Exactly solvable pieces for the spin-3/2 Heisenberg model on a bond-depleted face-centred cubic lattice, J = (1, 1/2, 1/2, 3/4)

Spins 3/2 sit on an infinite face-centred cubic lattice with 1/3 of its bonds removed. Its 3D cell has two sites (A1, A2), and A2(1,1,0) is A2 shifted by (1,1,0) cells. Each cell's eight bonds form four symmetry classes:
class 1, J₁ = 1: A1–A2, A1–A2(1,1,0) (making chains)
class 2, J₂ = 1/2: A1–A2(1,0,−1), A1–A2(0,1,−1) (making chains)
class 3, J₃ = 1/2: A1–A2(1,0,0), A1–A2(0,1,0) (making chains)
class 4, J₄ = 3/4: A1–A1(0,1,0), A2–A2(0,1,0) (making chains)
H = Σ J Sᵢ·Sⱼ counts each bond once, with ħ = 1. Bound the ground-state energy per site, e.

Decimal bounds are rounded outwards (lower ones down, upper ones up). Gaps and percentages come from the printed numbers.

Let cₖ be the mean of ⟨S·S⟩ over class k. The classes have 1, 1, 1 and 1 bonds per site, so e = c₁ + (1/2)c₂ + (1/2)c₃ + (3/4)c₄. An operator inequality on a small piece, averaged over its symmetry copies, constrains c₁, c₂, c₃ and c₄ in any state. Minimizing e under such constraints gives a lower bound. A piece's sites are numbered as listed, and a sum of spins shares its letter with its quantum number.

Single bonds allow −15/4 ≤ c₁, c₂, c₃, c₄ ≤ 9/4, so e ≥ −165/16, with the optimum c = (−15/4, −15/4, −15/4, −15/4).

Stars.
(a) On the four-arm star {A1, A2, A2(1,1,0), A2(1,0,−1), A2(0,1,−1)}, K = S₂+S₃+S₄+S₅ and T = S₁+K give S₁·K = (1/2)T(T+1) − (1/2)K(K+1) − 15/8, with minimum −21/2 at (K, T) = (6, 9/2) (next −9 at (5, 7/2), then −15/2 at (4, 5/2)). Its bonds 1–2, 1–3 (class 1) and 1–4, 1–5 (class 2) give 2c₁ + 2c₂ ≥ −21/2, which the last optimum's −15 violates.
(b) On the six-arm star {A1, A2, A1(0,1,0), A1(0,−1,0), A2(1,0,0), A2(0,1,0), A2(1,1,0)}, K = S₂+…+S₇ and T = S₁+K give S₁·K = (1/2)T(T+1) − (1/2)K(K+1) − 15/8, with minimum −15 at (K, T) = (9, 15/2) (next −27/2 at (8, 13/2), then −12 at (7, 11/2)). Its bonds 1–2, 1–7 (class 1), 1–5, 1–6 (class 3) and 1–3, 1–4 (class 4) give 2c₁ + 2c₃ + 2c₄ ≥ −15, which the last optimum's −45/2 violates.
(c) The six-arm star {A1, A2, A1(0,1,0), A1(0,−1,0), A2(1,1,0), A2(1,0,−1), A2(0,1,−1)} has the levels of (b). Its bonds 1–2, 1–5 (class 1), 1–6, 1–7 (class 2) and 1–3, 1–4 (class 4) give 2c₁ + 2c₂ + 2c₄ ≥ −15, which the last optimum's −45/2 violates.
By (a), (b) and (c), e = (1/8)(2c₁ + 2c₂) + (1/4)(2c₁ + 2c₃ + 2c₄) + (1/8)(2c₁ + 2c₂ + 2c₄) ≥ −21/16 − 15/4 − 15/8 = −111/16, now at c = (−3, −9/4, −9/4, −9/4).

Simplices.
(d) On the triangle {A1, A2, A1(0,−1,0)}, T = S₁+S₂+S₃ gives S₁·S₂ + S₁·S₃ + S₂·S₃ = (1/2)T(T+1) − 45/8, with minimum −21/4 at T = 1/2 (next −15/4 at 3/2, then −5/4 at 5/2). Its bonds 1–2 (class 1), 2–3 (class 3) and 1–3 (class 4) give c₁ + c₃ + c₄ ≥ −21/4, which the last optimum's −15/2 violates.
By (a), (c) and (d), e = (1/8)(2c₁ + 2c₂) + (1/8)(2c₁ + 2c₂ + 2c₄) + (1/2)(c₁ + c₃ + c₄) ≥ −21/16 − 15/8 − 21/8 = −93/16, now at c = (−9/4, −3, −3/4, −9/4).

Complete multipartite pieces gain nothing, as c = (−9/4, −3, −3/4, −9/4) still satisfies all 5 inequalities kept for these pieces, which aren't listed here.

Pieces with weighted inner bonds.
(e) On the 7-site piece {A1, A2(1,0,−1), A2(0,1,−1), A2, A1(0,−1,0), A1(0,1,0), A2(1,1,0)}, K = S₄+S₅, L = S₆+S₇, M = S₂+S₃+K+L and T = S₁+M give 2S₁·M + S₆·S₇ + S₄·S₅ = T(T+1) − M(M+1) + (1/2)L(L+1) + (1/2)K(K+1) − 45/4, with minimum −51/2 at (K, L, M, T) = (2, 2, 7, 11/2), (2, 3, 8, 13/2) and (3, 3, 9, 15/2) (next −49/2 at (1, 2, 6, 9/2) and (1, 3, 7, 11/2)), up to swapping like groups of sites. Its bonds 1–4, 1–7 (class 1), 1–2, 1–3 (class 2), 4–5, 6–7 (class 3) and 1–5, 1–6 (class 4), counted with their weights, give 4c₁ + 4c₂ + 2c₃ + 4c₄ ≥ −51/2, which the last optimum's −63/2 violates.
(f) On the 7-site piece {A1, A2, A2(1,1,0), A1(0,1,0), A2(0,1,0), A1(0,−1,0), A2(1,0,0)}, K = S₄+S₅, L = S₆+S₇, M = S₂+S₃+K+L and T = S₁+M give 2S₁·M + 3S₆·S₇ + 3S₄·S₅ = T(T+1) − M(M+1) + (3/2)L(L+1) + (3/2)K(K+1) − 105/4, with minimum −69/2 at (K, L, M, T) = (0, 0, 3, 3/2), (0, 1, 4, 5/2) and (1, 1, 5, 7/2) (next −63/2), up to swapping like groups of sites. Its bonds 1–2, 1–3, 4–5, 6–7 (class 1), 1–5, 1–7 (class 3) and 1–4, 1–6 (class 4), counted with their weights, give 10c₁ + 4c₃ + 4c₄ ≥ −69/2, which the last optimum's −69/2 just meets.
(g) On the 7-site piece {A1, A2, A2(1,1,0), A1(0,1,0), A2(0,1,0), A1(0,−1,0), A2(1,0,0)}, K = S₄+S₅, L = S₆+S₇, M = S₂+S₃+K+L and T = S₁+M give 4S₁·M + 3S₆·S₇ + 3S₄·S₅ = 2T(T+1) − 2M(M+1) + (3/2)L(L+1) + (3/2)K(K+1) − 30, with minimum −105/2 at (K, L, M, T) = (1, 1, 5, 7/2), (1, 2, 6, 9/2) and (2, 2, 7, 11/2) (next −99/2), up to swapping like groups of sites. Its bonds 1–2, 1–3, 4–5, 6–7 (class 1), 1–5, 1–7 (class 3) and 1–4, 1–6 (class 4), counted with their weights, give 14c₁ + 8c₃ + 8c₄ ≥ −105/2, which the last optimum's −111/2 violates.
By (e), (f) and (g), e = (1/8)(4c₁ + 4c₂ + 2c₃ + 4c₄) + (1/48)(10c₁ + 4c₃ + 4c₄) + (1/48)(14c₁ + 8c₃ + 8c₄) ≥ −51/16 − 23/32 − 35/32 = −5, now at c = (−11/4, −9/4, −3/4, −1).

Trial states give upper bounds.
Put A2 down and A1 up, reversing with each step along the first, second or third axis. Then 2 of 2, 2 of 2, 0 of 2 and 2 of 2 bonds are antiparallel, so c = (−9/4, −9/4, 9/4, −9/4) and e ≤ −63/16 = −3.9375.
On each antiparallel bond, with i up and j down, now apply exp(−2iθ SˣᵢSʸⱼ), and write s = sin θ, u = cos θ. These gates commute, and a partner of spin S shortens a site's mean spin by u^(2S). Summing 2S over a site's partners gives m = 18. With g = uᵐ⁻¹, a gated bond's ⟨S·S⟩ is multiplied by gᵢgⱼ + s(gᵢ + gⱼ), and any other's by u^(2S) for each partner that its ends don't share:
  c₁ = −(9/4)u³⁴ − (9/2)su¹⁷
  c₂ = −(9/4)u³⁴ − (9/2)su¹⁷
  c₃ = (9/4)u²⁴
  c₄ = −(9/4)u³⁴ − (9/2)su¹⁷
At s = 0.07, c ≈ (−2.37186, −2.37186, 2.12121, −2.37186) and e ≤ −4.2760.

Each row keeps the pieces above it, except in the last column. Gaps run from the exact fractions above to the −4.2760 of the gated state, relative to its magnitude.
pieces added | inequalities kept for these pieces (the strongest for each left side) | e ≥ | gap | e ≥ from these and single bonds
single bonds | 8 | −10.3125 | 141% | −10.3125
stars | 39 | −6.9375 | 62% | −6.9375
simplices | 1 | −5.8125 | 36% | −7.3125
complete multipartite pieces | 5 | −5.8125 | 36% | −8.4375
pieces with weighted inner bonds | 292 | −5.0000 | 17% | −5.0000
The last column also rests on:
  2c₂ + 2c₃ ≥ −12, from equal weights on the square {A1, A1(0,0,1), A2(1,0,0), A2(0,1,0)} (opposite corners first)
  2c₁ + 2c₄ ≥ −12, from equal weights on the square {A1, A2(1,0,0), A1(0,−1,0), A2(1,1,0)} (opposite corners first)
  for simplices, e = (1/2)c₁ + (1/2)c₂ + (1/4)c₄ + (1/2)(c₁ + c₃ + c₄) ≥ −15/8 − 15/8 − 15/16 − 21/8 = −117/16
  for complete multipartite pieces, e = (1/4)c₁ + (1/4)(2c₂ + 2c₃) + (3/8)(2c₁ + 2c₄) ≥ −15/16 − 3 − 9/2 = −135/16
Of the inequalities kept in all rows together, 328 aren't printed above, as no bound in the table needs them.

So −5.0000 ≤ e ≤ −4.2760. The gated state leaves slack 1.2801 in (e), 9.7788 in (f) and 17.2888 in (g). Multiplied by 1/8, 1/48 and 1/48, that is 22%, 28% and 50% of the gap of 0.7240. With e ≤ −4.2760, single bonds and the lettered inequalities force c₁ ≤ 0.896; c₂ ≤ 0.573; c₄ ≤ 2.180.